Charge transfer with four strictly correlated electrons on 6 sites of a square lattice

A finite lattice model has four electrons, at most two per site. The sites are A (0,0), B (1,0), C (0,1), D (1,1), E (2,1), F (1,2):

  A B
  C D E
    F

The gate-screened pair energy 200(1/r − 1/√(r² + 36)) is rounded to w = 167, 109, 68, 58 at squared distances r² = 1, 2, 4, 5. A pair on one site has w = 250. For 0 ≤ x ≤ 1 the mean occupations are ρ = A 0.1 + x, B x, C 0.7, D 1.1 − x, E 0.6, F 1.5 − x. A plan is a mixture of configurations (lists of occupied sites) with these means, and V(x) is the least mean repulsion of any plan.

The pair energies are
    A   B   C   D   E   F
A 250 167 167 109  58  58
B     250 109 167 109  68
C         250 167  68 109
D             250 167 167
E                 250 109
F                     250

Lower bounds. For a potential u on the sites, let c be the least of repulsion minus summed u over the 90 configurations. Averaging over a plan gives V(x) ≥ c + Σ u_i ρ_i(x), a line of slope u_A + u_B − u_D − u_F. Each u below is optimal at the stated x, and a configuration that attains c is in brackets.
1. At x = 0, u = (0, 78, 160, 359, 144, 326) has c = 809 − 1011 = −202 (ADFF) and Σuρ = 1082.3 − 607x, so V ≥ 880.3 − 607x.
2. At x = 1, u = (199, 184, 109, 167, 0, 0) has c = 768 − 582 = 186 (AABF) and Σuρ = 279.9 + 216x, so V ≥ 465.9 + 216x.
3. Lines 1 and 2 cross at x ≈ 0.50, where u = (81, 84, 125, 208, 0, 41) has c = 736 − 414 = 322 (ABDF) and Σuρ = 385.9 − 84x, so V ≥ 707.9 − 84x.
4. Lines 1 and 3 cross at x ≈ 0.33, where u = (0, 3, 119, 218, 26, 167) has c = 569 − 312 = 257 (ACEF) and Σuρ = 589.2 − 382x, so V ≥ 846.2 − 382x.
5. Lines 2 and 3 cross at x ≈ 0.81, where u = (106, 109, 109, 167, 0, 0) has c = 678 − 324 = 354 (ABCE) and Σuρ = 270.6 + 48x, so V ≥ 624.6 + 48x.
6. Lines 1 and 4 cross at x ≈ 0.15, where u = (0, 78, 119, 293, 101, 242) has c = 860 − 828 = 32 (ADDF) and Σuρ = 829.2 − 457x, so V ≥ 861.2 − 457x.
7. Lines 3 and 4 cross at x ≈ 0.46, where u = (81, 84, 125, 208, 0, 141) has c = 736 − 514 = 222 (ABDF) and Σuρ = 535.9 − 184x, so V ≥ 757.9 − 184x.
8. Lines 3 and 5 cross at x ≈ 0.63, where u = (106, 109, 150, 208, 0, 41) has c = 678 − 406 = 272 (ABCF) and Σuρ = 405.9 − 34x, so V ≥ 677.9 − 34x.
9. Lines 2 and 5 cross at x ≈ 0.94, where u = (124, 109, 109, 167, 0, 0) has c = 751 − 415 = 336 (AADE) and Σuρ = 272.4 + 66x, so V ≥ 608.4 + 66x.
10. Lines 1 and 6 cross at x ≈ 0.13, where u = (0, 78, 160, 334, 101, 283) has c = 860 − 951 = −91 (ADDF) and Σuρ = 964.5 − 539x, so V ≥ 873.5 − 539x.
11. Lines 4 and 7 cross at x ≈ 0.45, where u = (0, 3, 135, 218, 10, 151) has c = 777 − 504 = 273 (ACDF) and Σuρ = 566.8 − 366x, so V ≥ 839.8 − 366x.

Upper bounds. At both ends, and wherever the highest line changes, a plan attains it:
x = 0: 0.5 CDEF + 0.2 DDFF + 0.1 ADFF + 0.1 CDFF + 0.1 CEFF costs 0.5·787 + 0.2·1168 + 0.1·809 + 0.1·969 + 0.1·754 = 880.3.
Lines 1 and 10, x = 6.8/68 = 0.1: 0.6 CDEF + 0.2 ADFF + 0.1 BDFF + 0.1 CDFF costs 0.6·787 + 0.2·809 + 0.1·887 + 0.1·969 = 819.6.
Lines 10 and 6, x = 12.3/82 = 0.15: 0.6 CDEF + 0.2 ADFF + 0.1 BCFF + 0.05 ADDF + 0.05 BDFF costs 0.6·787 + 0.2·809 + 0.1·713 + 0.05·860 + 0.05·887 = 792.65.
Lines 6 and 4, x = 15/75 = 0.2: 0.5 CDEF + 0.2 BCFF + 0.1 ADDF + 0.1 ADEF + 0.1 ADFF costs 0.5·787 + 0.2·713 + 0.1·860 + 0.1·668 + 0.1·809 = 769.8.
Lines 4 and 11, x = 6.4/16 = 0.4: 0.3 ADDF + 0.3 BCEF + 0.2 ACEF + 0.1 BCFF + 0.1 CDEF costs 0.3·860 + 0.3·572 + 0.2·569 + 0.1·713 + 0.1·787 = 693.4.
Lines 11 and 7, x = 81.9/182 = 0.45: 0.4 BCEF + 0.3 ADDF + 0.2 ACEF + 0.05 ACDF + 0.05 BCFF costs 0.4·572 + 0.3·860 + 0.2·569 + 0.05·777 + 0.05·713 = 675.1.
Lines 7 and 3, x = 50/100 = 0.5: 0.4 BCEF + 0.2 ACEF + 0.2 ADDF + 0.1 ABDF + 0.1 ACDF costs 0.4·572 + 0.2·569 + 0.2·860 + 0.1·736 + 0.1·777 = 665.9.
Lines 3 and 8, x = 30/50 = 0.6: 0.3 ABDF + 0.3 BCEF + 0.2 ACEF + 0.1 ACDE + 0.1 ACDF costs 0.3·736 + 0.3·572 + 0.2·569 + 0.1·736 + 0.1·777 = 657.5.
Lines 8 and 5, x = 53.3/82 = 0.65: 0.3 ABDF + 0.25 BCEF + 0.2 ACEF + 0.15 ACDE + 0.1 ABCF costs 0.3·736 + 0.25·572 + 0.2·569 + 0.15·736 + 0.1·678 = 655.8.
Lines 5 and 9, x = 16.2/18 = 0.9: 0.4 ABCE + 0.2 ABCF + 0.2 ABDF + 0.1 ABEF + 0.1 ACEF costs 0.4·678 + 0.2·678 + 0.2·736 + 0.1·569 + 0.1·569 = 667.8.
Lines 9 and 2, x = 142.5/150 = 0.95: 0.45 ABCE + 0.25 ABCF + 0.15 ABEF + 0.1 ABDF + 0.05 AADF costs 0.45·678 + 0.25·678 + 0.15·569 + 0.1·736 + 0.05·751 = 671.1.
x = 1: 0.5 ABCE + 0.2 ABCF + 0.1 AABF + 0.1 ABDF + 0.1 ABEF costs 0.5·678 + 0.2·678 + 0.1·768 + 0.1·736 + 0.1·569 = 681.9.
Mixing neighbouring plans attains it in between, so V is exact throughout. Its greatest sag below its end-to-end chord is 115.92, and relative to that the largest gap was 78% with 2 lines, 35% with 3, 20% with 4, 3.1% with 5 or 6, 1.6% with 7 to 9 and 0.63% with 10.

At a kink two potentials are optimal, so their difference stops a combination of counts n from fluctuating:
x | slope | in every optimal plan
0.1 | −607 → −539 | 43n(EF) + 25n(D) = 111
0.15 | −539 → −457 | n(ABE) = 1
0.2 | −457 → −382 | n(AC) = 1
0.4 | −382 → −366 | n(C) − n(EF) = −1
0.45 | −366 → −184 | n(AB) = 1
0.5 | −184 → −84 | n(F) = 1
0.6 | −84 → −34 | n(ABC) = 2
0.65 | −34 → 48 | n(ABE) = 2
0.9 | 48 → 66 | n(A) = 1
0.95 | 66 → 216 | n(AB) = 2
For any bias b between −366 and −184, V(x) − bx is least at x = 0.45.